Thermal correlation of the spin-½ XYZ model on the two-leg ladder at T = 25

The infinite two-leg ladder has sites A and B in each cell (x). With a bare letter meaning cell 0, the bonds of type 1 are the translates of A–A(1) and B–B(1); those of type 2 are the translates of A–B. Each site has Pauli matrices X, Y, Z, and H is the sum of XᵢXⱼ − 2 YᵢYⱼ + 3 ZᵢZⱼ over bonds of type 1 and 2 XᵢXⱼ − 4 YᵢYⱼ + 6 ZᵢZⱼ over bonds of type 2. Bound ⟨Z₁Z₂⟩, where spin 1 is on A and spin 2 is on B, in any equilibrium state at temperature T = 25 that has all of H's symmetries.

Bounds are rounded outwards (lower ones down, upper ones up), unless marked "about". Gaps come from the printed numbers.

In equilibrium no local operator a can lower the free energy, which gives the energy–entropy balance ⟨a†[H,a]⟩/T ≥ ⟨a†a⟩ ln(⟨a†a⟩/⟨aa†⟩). The right side is convex, and so at least its tangent (1 + t)⟨a†a⟩ − c⟨aa†⟩ whenever c ≥ eᵗ.

Number the nearby sites 3 = A(1), 4 = A(−1), 5 = B(1), 6 = B(−1). Then [H, X₁] = 4iZ₁Y₃ + 4iZ₁Y₄ + 6iY₁Z₃ + 6iY₁Z₄ + 8iZ₁Y₂ + 12iY₁Z₂ and [H, Z₁] = −2iY₁X₃ − 2iY₁X₄ − 4iX₁Y₃ − 4iX₁Y₄ − 4iY₁X₂ − 8iX₁Y₂, and so on. Symmetry, with complex conjugation, reduces the averages needed below to m₁ = ⟨Z₁Z₂⟩, m₂ = ⟨X₁X₂⟩, m₃ = ⟨Y₁Y₂⟩, m₄ = ⟨Y₁Y₃⟩, m₅ = ⟨Z₁Z₃⟩, m₆ = ⟨Y₂Y₃⟩, m₇ = ⟨Z₂Z₃⟩, m₈ = ⟨X₁X₃⟩ and m₉ = ⟨X₂X₃⟩. Each inequality is scaled to whole numbers.

For a lower bound:
a = X₂ − X₁ − iY₁Z₂ + iZ₁Y₂ has ⟨a†a⟩ = 4 − 4m₁ − 4m₂ − 4m₃, ⟨aa†⟩ = 4 + 4m₁ − 4m₂ + 4m₃ and ⟨a†[H,a]⟩ = 16 − 16m₁ − 16m₂ − 16m₃ + 32m₄ − 48m₅ − 32m₆ + 48m₇ − 16m₈ + 16m₉, and with t = 1, c = 11/4 gives 91 + 459m₁ − 91m₂ + 459m₃ + 32m₄ − 48m₅ − 32m₆ + 48m₇ − 16m₈ + 16m₉ ≥ 0.
a = −iY₂ − X₁Z₂ − iY₁ − Z₁X₂ has ⟨a†a⟩ = 4 − 4m₁ + 4m₂ + 4m₃, ⟨aa†⟩ = 4 + 4m₁ − 4m₂ + 4m₃ and ⟨a†[H,a]⟩ = 32 − 32m₁ + 32m₂ + 32m₃ + 32m₄ − 48m₅ + 32m₆ + 48m₇ − 16m₈ − 16m₉, and with t = 1, c = 11/4 gives 107 + 443m₁ − 443m₂ + 107m₃ + 32m₄ − 48m₅ + 32m₆ + 48m₇ − 16m₈ − 16m₉ ≥ 0.
a = X₂ + X₁ + iY₁Z₂ + iZ₁Y₂ has ⟨a†a⟩ = 4 − 4m₁ + 4m₂ + 4m₃, ⟨aa†⟩ = 4 + 4m₁ + 4m₂ − 4m₃ and ⟨a†[H,a]⟩ = 80 − 80m₁ + 80m₂ + 80m₃ + 32m₄ − 48m₅ + 32m₆ + 48m₇ − 16m₈ − 16m₉, and with t = 3/2, c = 9/2 gives 70 + 155m₁ + 70m₂ − 155m₃ + 8m₄ − 12m₅ + 8m₆ + 12m₇ − 4m₈ − 4m₉ ≥ 0.
The positive operator (1 − Z₂Z₃)(1 + Z₁Z₃) gives 1 − m₁ + m₅ − m₇ ≥ 0.
The positive operator (1 + X₁X₃)(1 − Y₁Y₃) gives 1 − m₄ + m₅ + m₈ ≥ 0.
Added with weights 7, 2, 22, 454, 227, these make 3072 + 7055m₁ + 17m₂ + 17m₃ + 237m₄ − 15m₅ + 16m₆ + 242m₇ − 5m₈ − 8m₉ ≥ 0. As no m exceeds 1 in size, m₁ ≥ −3629/7055, about −0.514.

For an upper bound:
a = −iY₂ − X₁Z₂ + iY₁ + Z₁X₂ has ⟨a†a⟩ = 4 + 4m₁ + 4m₂ − 4m₃, ⟨aa†⟩ = 4 − 4m₁ − 4m₂ − 4m₃ and ⟨a†[H,a]⟩ = −64 − 64m₁ − 64m₂ + 64m₃ + 32m₄ − 48m₅ − 32m₆ − 48m₇ − 16m₈ − 16m₉, and with t = 1/4, c = 9/7 gives −423 − 2223m₁ − 2223m₂ + 423m₃ + 224m₄ − 336m₅ − 224m₆ − 336m₇ − 112m₈ − 112m₉ ≥ 0.
a = X₂ − X₁ + iY₁Z₂ − iZ₁Y₂ has ⟨a†a⟩ = 4 + 4m₁ − 4m₂ + 4m₃, ⟨aa†⟩ = 4 − 4m₁ − 4m₂ − 4m₃ and ⟨a†[H,a]⟩ = −16 − 16m₁ + 16m₂ − 16m₃ + 32m₄ − 48m₅ + 32m₆ − 48m₇ − 16m₈ + 16m₉, and with t = 1/2, c = 5/3 gives 1 − 499m₁ − m₂ − 499m₃ + 48m₄ − 72m₅ + 48m₆ − 72m₇ − 24m₈ + 24m₉ ≥ 0.
a = −iY₂ + X₁Z₂ − iY₁ + Z₁X₂ has ⟨a†a⟩ = 4 + 4m₁ − 4m₂ + 4m₃, ⟨aa†⟩ = 4 − 4m₁ + 4m₂ + 4m₃ and ⟨a†[H,a]⟩ = −32 − 32m₁ + 32m₂ − 32m₃ + 32m₄ − 48m₅ + 32m₆ − 48m₇ − 16m₈ + 16m₉, and with t = 1/2, c = 5/3 gives −23 − 523m₁ + 523m₂ − 23m₃ + 48m₄ − 72m₅ + 48m₆ − 72m₇ − 24m₈ + 24m₉ ≥ 0.
The positive operator (1 + Z₂Z₃)(1 + Z₁Z₃) gives 1 + m₁ + m₅ + m₇ ≥ 0.
The positive operator (1 + X₁X₃)(1 − Y₁Y₃) gives 1 − m₄ + m₅ + m₈ ≥ 0.
Added with weights 5, 3, 21, 2248, 1124, these make 777 − 21347m₁ − 135m₂ + 135m₃ + 1148m₄ − 36m₅ + 32m₆ − 1160m₇ − 12m₈ + 16m₉ ≥ 0. As no m exceeds 1 in size, m₁ ≤ 3451/21347, about 0.162.

Imposing this for every a on k connected sites, at 12 equally spaced t up to ±0.6875, with stationarity and positive density matrices on k + 1 sites, is a semidefinite program. Gaps are relative to the size of a 14-site cluster's uncertified −0.23.
k | shapes of k sites | unknown averages | m₁ ≥ | m₁ ≤ | gap | time
1 | 1 | 6 | −1.000 | 1.000 | 870% | 0.1 s
2 | 2 | 12 | −0.351 | −0.086 | 115% | 0.3 s
3 | 2 | 96 | −0.290 | −0.153 | 60% | 3 s

At k = 3, the range is [−1.000, 1.000] without the balance inequalities, [−0.559, −0.144] with only the negative t, [−0.292, −0.134] with only the positive t, and [−0.294, −0.152] with four t up to ±0.5625. Leaving out stationarity gives [−0.290, −0.152]. At other temperatures, with the t spaced to suit, it is [−0.063, −0.055] at T = 100, [−0.131, −0.100] at T = 50, [−0.603, −0.177] at T = 25/2 and [−0.903, −0.178] at T = 25/4.